Sharing out the kinetic energy in HeH₈⁹⁺ as a centred heptagonal pyramid

Nucleus 1 (charge 2) is at (0,0,0); nuclei 2–8 (charge 1) are at height z = 0, 0.8 from the z axis, at azimuths 0°, 360/7°, …, 2160/7°; nucleus 9 (charge 1) is at (0,0,0.96). They are held fixed. An electron in ℝ³, at distances r₁, …, r₉ from them, has H = −½Δ − 2/r₁ − 1/r₂ − … − 1/r₉ in atomic units. How well do fragments of fewer than 9 nuclei bound its ground energy E from below?

Bounds are rounded outwards (lower ones down, upper ones up). Gaps, and the percentages of them closed, come from the printed bounds.

The point group C₇v makes the sites within {2–8} equivalent. The distances are
site | to 1 | to 2–8 | to 9
1 | – | 0.8 (×7) | 0.96
2 | 0.8 | 0.694 (×2), 1.25 (×2), 1.56 (×2) | 1.25
9 | 0.96 | 1.25 (×7) | –

If H is an average of Hamiltonians with charges on fewer sites, E is at least the average of their ground energies, since H's ground state is a trial state for each of these fragments. If each fragment's weight is shared among its images under C₇v, it's enough to match the total charges 2 on {1}, 7 on {2–8} and 1 on {9}. Single atoms do best with charge 10 each and the weights 1/5, 7/10 and 1/10, which gives E ≥ −50. For more sites, a search with linear programs picks weights, and charges in steps of 0.5. Beyond pairs it skips some sets of sites, favouring the most spread out. Pairs are certified in spheroidal coordinates, larger fragments by Birman–Schwinger.

With nearest-neighbour pairs:
−½Δ − 5/r₁ − 5/r₂ (sites 0.8 apart) ≥ −19.91, weight 1/5
−½Δ − 5/r₁ − 5/r₉ (sites 0.96 apart) ≥ −18.41, weight 1/5
−½Δ − 5/r₂ − 5/r₃ (sites 0.694 apart) ≥ −21.25, weight 3/5
The charges add up: (1/5)(5) + (1/5)(5) = 2 on {1}; (1/5)(5) + (3/5)(10) = 7 on {2–8}; (1/5)(5) = 1 on {9}. So E ≥ −(1/5)(19.91) − (1/5)(18.41) − (3/5)(21.25) ≥ −20.42.

With all pairs:
−½Δ − 5/r₁ − 5/r₂ (sites 0.8 apart) ≥ −19.91, weight 1/5
−½Δ − 5/r₁ − 5/r₉ (sites 0.96 apart) ≥ −18.41, weight 1/5
−½Δ − 5/r₂ − 5/r₅ (sites 1.56 apart) ≥ −15.79, weight 3/5
The charges add up: (1/5)(5) + (1/5)(5) = 2 on {1}; (1/5)(5) + (3/5)(10) = 7 on {2–8}; (1/5)(5) = 1 on {9}. So E ≥ −(1/5)(19.91) − (1/5)(18.41) − (3/5)(15.79) ≥ −17.14.

With triples:
−½Δ − 3/r₁ − 3.5/r₂ − 3.5/r₅ (sites 0.8, 0.8, 1.56 apart) ≥ −13.90, weight 25/66
−½Δ − 3/r₁ − 3/r₂ − 3.5/r₉ (sites 0.8, 0.96, 1.25 apart) ≥ −12.99, weight 2/11
−½Δ − 3.5/r₁ − 3.5/r₂ − 4/r₉ ≥ −15.87, weight 1/11
−½Δ − 3.5/r₂ − 3/r₄ − 3.5/r₆ (sites 1.25, 1.56, 1.25 apart) ≥ −11.39, weight 23/66
The charges add up: (25/66)(3) + (2/11)(3) + (1/11)(3.5) = 2 on {1}; (25/66)(7) + (2/11)(3) + (1/11)(3.5) + (23/66)(10) = 7 on {2–8}; (2/11)(3.5) + (1/11)(4) = 1 on {9}. So E ≥ −(25/66)(13.90) − (2/11)(12.99) − (1/11)(15.87) − (23/66)(11.39) ≥ −13.04.

With quadruples:
−½Δ − 2/r₁ − 2.5/r₂ − 2.5/r₄ − 2.5/r₆ (sites 0.8, 0.8, 0.8, 1.25, 1.56, 1.25 apart) ≥ −11.38, weight 1/10
−½Δ − 2/r₁ − 3/r₂ − 2.5/r₄ − 3/r₆ ≥ −12.73, weight 1/2
−½Δ − 2/r₁ − 2.5/r₂ − 2.5/r₅ − 2.5/r₉ (sites 0.8, 0.8, 0.96, 1.56, 1.25, 1.25 apart) ≥ −11.08, weight 2/5
The charges add up: (1/10)(2) + (1/2)(2) + (2/5)(2) = 2 on {1}; (1/10)(7.5) + (1/2)(8.5) + (2/5)(5) = 7 on {2–8}; (2/5)(2.5) = 1 on {9}. So E ≥ −(1/10)(11.38) − (1/2)(12.73) − (2/5)(11.08) ≥ −11.94.

All 9 nuclei together, with 16 Sturmian shells each, give −11.4057 ≤ E ≤ −11.4012 in 2.7 s. Gaps are measured from −11.4012.
fragments | site sets tried | lower | gap/(−E) | previous gap closed | added time
atoms | 3 | −50 | 339% | – | –
nearest-neighbour pairs | 3 | −20.42 | 79% | 77% | 0.1 s
all pairs | 6 | −17.14 | 50% | 36% | 0.2 s
triples | 8 | −13.04 | 14% | 71% | 15 s
quadruples | 7 | −11.94 | 4.7% | 67% | 21 s

By weight, the chosen pairs are 1.29 apart, against 1.11 over all 36 pairs. Searching again without one pair and its equivalents takes −17.14 to −18.47 for {1,2}, −17.72 for {2,5} and −17.63 for {1,9}. The pair bound lets each fragment choose its own state, with these uncertified moments:
state | ⟨−½Δ⟩ | ⟨1/r⟩ at 1 | ⟨1/r⟩ at 2–8 | ⟨1/r⟩ at 9
{1,2}, charges 5, 5 | 11.0 | 3.09 | 3.09 | –
{1,9}, charges 5, 5 | 11.0 | 2.94 | – | 2.94
{2,5}, charges 5, 5 | 12.1 | – | 2.79 | –
all 9 | 3.2 | 2.44 | 1.24 | 1.05
On average they pay 11.7 of kinetic energy for 28.8 of attraction, where the real state pays 3.2 for 14.6.

The nuclei repel by at least 45.35, so the −20.42 from nearest-neighbour pairs, unlike the atoms' bound, puts this geometry above −2, the energy of He⁺ and 8 distant bare nuclei.